Weighted cluster bounds for the extended Hubbard model on a chain with pentagons and three sites per cell at n = 10/9

Spin-½ electrons move on an infinite one-dimensional lattice with sites A, B and C in each cell. Each cell's bonds, with the far end's cell offset in brackets, are of three types:
  α: A–C
  β: B–C, B–A(1)
  γ: A–C(1)
Coordination numbers are 3 for A and C, and 2 for B.

  H = Σ_bonds [−t T_ij + V n_i n_j] + Σ_sites U d_i,

with T_ij = Σ_σ (c†_iσ c_jσ + h.c.), n_i = n_i↑ + n_i↓ and d_i = n_i↑ n_i↓. Here t = 1, V = 1 and U = 2. There are n = 10/9 electrons per site, or 10/3 per cell, and e is the ground-state energy per site. How well do clusters of 2 to 8 sites bound e from below?

Bounds are rounded outwards (lower ones down, upper ones up), and levels are rounded down unless marked “about”. Unless stated otherwise, gaps and percentages come from the printed numbers.

Single bonds. Sharing each site's terms equally among its bonds writes H − μ Σ n_i, with μ = 7.4, as a sum of two-site operators h.
  α, 1 per cell (1 = A, 2 = C): h = −T_12 + n_1 n_2 + (2/3)(d_1 + d_2) − (37/15)(n_1 + n_2). With N = 0 to 4 electrons the lowest levels are 0, −52/15, −4.1 − (1/6)√145 ≥ −6.1070, −86/15 and −68/15.
  β, 2 per cell (1 = B, 2 = C): h = −T_12 + n_1 n_2 + d_1 + (2/3) d_2 − 3.7 n_1 − (37/15) n_2. The levels are 0, −4.2582, −7.5371, −77/12 − 0.05√481 ≥ −7.5133 and −20/3.
  γ, 1 per cell (1 = A, 2 = C): the same h as α.
A cell has ⟨Σ n_i⟩ = 10/3, so e ≥ [−6.107 + 2 × (−7.5371) − 6.107 + 7.4 × 10/3]/3 ≥ −0.8739.

Upper bounds come from trial states. Uncorrelated sites, filled at random so as to minimize just the on-site terms, have energy 454/243. A Hartree–Fock state in a tripled cell (local spins up to 0.06, hardly any net spin) gives e ≤ 0.6178. Matrix-product states of bond dimension 16, 40 and 100 give e ≤ 0.6398, 0.5953 and 0.5791. A gap is the distance from a lower bound to 0.5791, relative to the energy 454/243 − 0.5791 ≈ 1.2892 gained over the uncorrelated sites.

Anderson's clusters. Averaging a ground state over the lattice's symmetries keeps its energy and gives equivalent terms equal means. The equivalent sites are A ~ C. So if a cluster operator h has the same total coefficient, for each type of term, as one cell of H − μ Σ n_i, then 3e − (10/3)μ = ⟨h⟩, which is at least the lowest level λ of h over all sectors of particle number and Sᶻ. Each bound has its own best μ, and a cluster's means refer to a mixture of the lowest states of h with the right density. Several clusters (I, II, …) may share h, and then their λ add. In equal sharing, each of them counts once for every symmetric copy that it has per cell. The table gives the lower bound on e when each total is shared equally, and when the shares are optimized. Sites are named by position, so B1 is site B of cell 1.
row | sites | shape | bonds | largest sector | equal weights | optimized | gap | seconds
(a) | A0 B0 C0; A0 C0 C1 | path; path | 1α 1β; 1α 1γ | 9 | −0.7173 | −0.2360 | 63% | 0.1
(b) | A0 B0 C0; A0 B1 C1 | path; path | 1α 1β; 1β 1γ | 9 | −0.2931 | −0.0571 | 49% | 0.1
(c) | A0 B0 C0 C1 | path | 1α 1β 1γ | 36 | −0.4376 | −0.1445 | 56% | 0.1
(d) | A0 A1 B1 C1 | star | 1α 1β 1γ | 36 | −0.2324 | 0.2421 | 26% | 0.2
(e) | A0 B0 C0 A1 C1 | 5-ring | 2α 2β 1γ | 100 | 0.1337 | 0.1528 | 33% | 0.1
(f) | A0 A1 B1 C1 A2 | tree | 1α 2β 1γ | 100 | −0.2135 | 0.3498 | 18% | 0.3
(g) | A0 B0 C0 A1 B1 C1 | 5-ring, one dangling site | 2α 3β 1γ | 400 | 0.1292 | 0.3791 | 16% | 0.7
(h) | A0 B0 A1 B1 C1 C2 | tree | 1α 2β 2γ | 400 | −0.1680 | 0.2979 | 22% | 0.4
(i) | B0 A1 B1 C1 A2 B2 C2 | 5-ring, two dangling sites | 2α 4β 1γ | 1225 | 0.1482 | 0.4197 | 12% | 1
(j) | A0 B0 C0 A1 B1 C1 A2 C2 | two 5-rings | 3α 4β 2γ | 4900 | 0.2326 | 0.4321 | 11% | 9
With equal weights (c), (g) and (h) each lose to some smaller cluster. Optimized, (d) with 4 sites beats every equal-weight row. At equal size, optimized (f) beats (e) despite having fewer bonds.

Number the sites as listed, from 1. Row (a) has bonds α 13, β 23 in I and α 12, γ 13 in II. Its optimized weights, at μ = 5.37, round to
  h on I = −0.45 T_13 − 2 T_23 − 0.12 d_1 + 1.99 d_3 + 2 d_2 + 0.54 n_1 n_3 + 2 n_2 n_3 − 0.34 n_1 − 5.69 n_3 − 5.37 n_2.
  h on II = −0.55 T_12 − T_13 + 1.28 d_1 + 0.1 d_2 + 0.75 d_3 + 0.46 n_1 n_2 + n_1 n_3 − 2.53 n_1 − 0.49 n_2 − 1.69 n_3.
With 0, 1, 2, … electrons the lowest levels are about 0.00, −7.55, −13.116, −13.117, −13.119, −11.86, −8.77 on I; 0.00, −3.27, −5.488, −5.489, −5.494, −3.96, −1.45 on II. The proved minima give e ≥ [−13.1190 − 5.4939 + 5.37 × 10/3]/3 ≥ −0.2377. A separate certificate, not shown, has less rounded coefficients, and its own minima over all particle numbers give −0.2360.

Row (f) has bonds α 24, β 34 35, γ 14. Its optimized weights, at μ = 4.51, round to
  h = −T_24 − 1.59 T_34 − 0.41 T_35 − T_14 + 0.43 d_1 + 0.43 d_2 + 2.84 d_4 + 0.3 d_5 + 2 d_3 + n_2 n_4 + 1.33 n_3 n_4 + 0.67 n_3 n_5 + n_1 n_4 − 1.18 n_1 − 1.18 n_2 − 5.37 n_4 − 1.29 n_5 − 4.51 n_3.
The levels are about 0.00, −6.83, −11.81, −13.11, −13.980, −13.986, −13.991, −13.973, −13.68, −10.35, −5.06. The proved minimum gives e ≥ [−13.9913 + 4.51 × 10/3]/3 ≥ 0.3473. A separate certificate with less rounded coefficients gives 0.3498.

Row (g) has bonds α 13 46, β 23 24 56, γ 16. Its optimized weights, at μ = 4.13, round to
  h = −0.2 T_13 − 0.8 T_46 − 0.46 T_23 − 0.47 T_24 − 1.07 T_56 − T_16 + 0.56 d_1 + 0.33 d_3 + 0.34 d_4 + 2.77 d_6 + 1.73 d_2 + 0.27 d_5 + 0.22 n_1 n_3 + 0.78 n_4 n_6 + 0.59 n_2 n_3 + 0.56 n_2 n_4 + 0.85 n_5 n_6 + n_1 n_6 − 1.22 n_1 − 1.11 n_3 − 1.62 n_4 − 4.31 n_6 − 2.75 n_2 − 1.38 n_5.
The levels are about 0.00, −5.07, −8.33, −11.07, −12.55, −12.631, −12.632, −12.632, −12.629, −11.77, −10.16, −7.35, −2.78. The proved minimum gives e ≥ [−12.6319 + 4.13 × 10/3]/3 ≥ 0.3782. A separate certificate with less rounded coefficients gives 0.3791.

Row (i) has bonds α 24 57, β 12 34 35 67, γ 27. In its certificate, at μ = 4.27, h is the sum over rows of the coefficient times the average of the operators.
operators | equal share | mean at equal shares (uncertified) | optimized coefficient, rounded
T_ij on β bonds, total −2:
  T_12, T_67 | 1/2 | 1.33 | −1.22
  T_34, T_35 | 1/2 | 1.15 | −0.78
d_i on A and C, total 4:
  d_2, d_7 | 1/2 | 0.10 | 3.27
  d_4, d_5 | 1/2 | 0.58 | 0.73
d_i on B, total 2:
  d_1, d_6 | 2/3 | 0.53 | 0.36
  d_3 | 1/3 | 0.07 | 1.64
n_i n_j on β bonds, total 2:
  n_1 n_2, n_6 n_7 | 1/2 | 0.69 | 0.92
  n_3 n_4, n_3 n_5 | 1/2 | 0.65 | 1.08
n_i on A and C, total −8.54:
  n_2, n_7 | 1/2 | 0.62 | −5.99
  n_4, n_5 | 1/2 | 1.54 | −2.55
n_i on B, total −4.27:
  n_1, n_6 | 2/3 | 1.48 | −1.75
  n_3 | 1/3 | 0.54 | −2.52
The terms that leave no choice add −(T_24 + T_57)/2 − T_27 + (n_2 n_4 + n_5 n_7)/2 + n_2 n_7.
The levels are about 0.00, −4.20, −7.33, −9.90, −11.18, −12.15, −12.942, −12.973, −12.974, −12.91, −12.70, −11.67, −10.04, −7.38, −3.62. The proved minimum gives e ≥ [−12.9743 + 4.27 × 10/3]/3 ≥ 0.4196. Keeping more decimals of the minimum gives 0.4197. Equal weights let ⟨n_1⟩ exceed ⟨n_3⟩ by 0.94, and the optimum brings both to about 1.32.

Reweighting (i) gains 0.2715, or 63% of its gap at equal weights. By the unrounded bounds of separate runs, reweighting only n_i gives 87% of that gain, only d_i gives 66%, only T_ij gives 4% and only n_i n_j gives under 1%. Reweighting all but n_i gives 70%, all but d_i gives 91%, all but T_ij gives 98% and all but n_i n_j gives over 99%.

The gap 0.1594 of (i) splits among the terms of H by the difference of their uncertified means:
term | coefficient per site | mean in the bound | in the best trial state | part of the gap
T_ij on α bonds | −1/3 | 0.8631 | 0.8905 | −0.009
T_ij on β bonds | −2/3 | 1.1892 | 1.0868 | 0.068
T_ij on γ bonds | −1/3 | 1.1424 | 0.9533 | 0.063
d_i on A and C | 4/3 | 0.2462 | 0.2366 | −0.013
d_i on B | 2/3 | 0.4042 | 0.4238 | 0.013
n_i n_j on α bonds | 1/3 | 0.8522 | 0.8451 | −0.002
n_i n_j on β bonds | 2/3 | 1.1051 | 1.1426 | 0.025
n_i n_j on γ bonds | 1/3 | 0.7874 | 0.8300 | 0.014

Result: 0.4321 ≤ e ≤ 0.5791, a gap of 11%. The lower bound comes from row (j), by a separate certificate that is not shown. The best mean-field energy found, 0.6178, is too high by 0.0387 to 0.1857.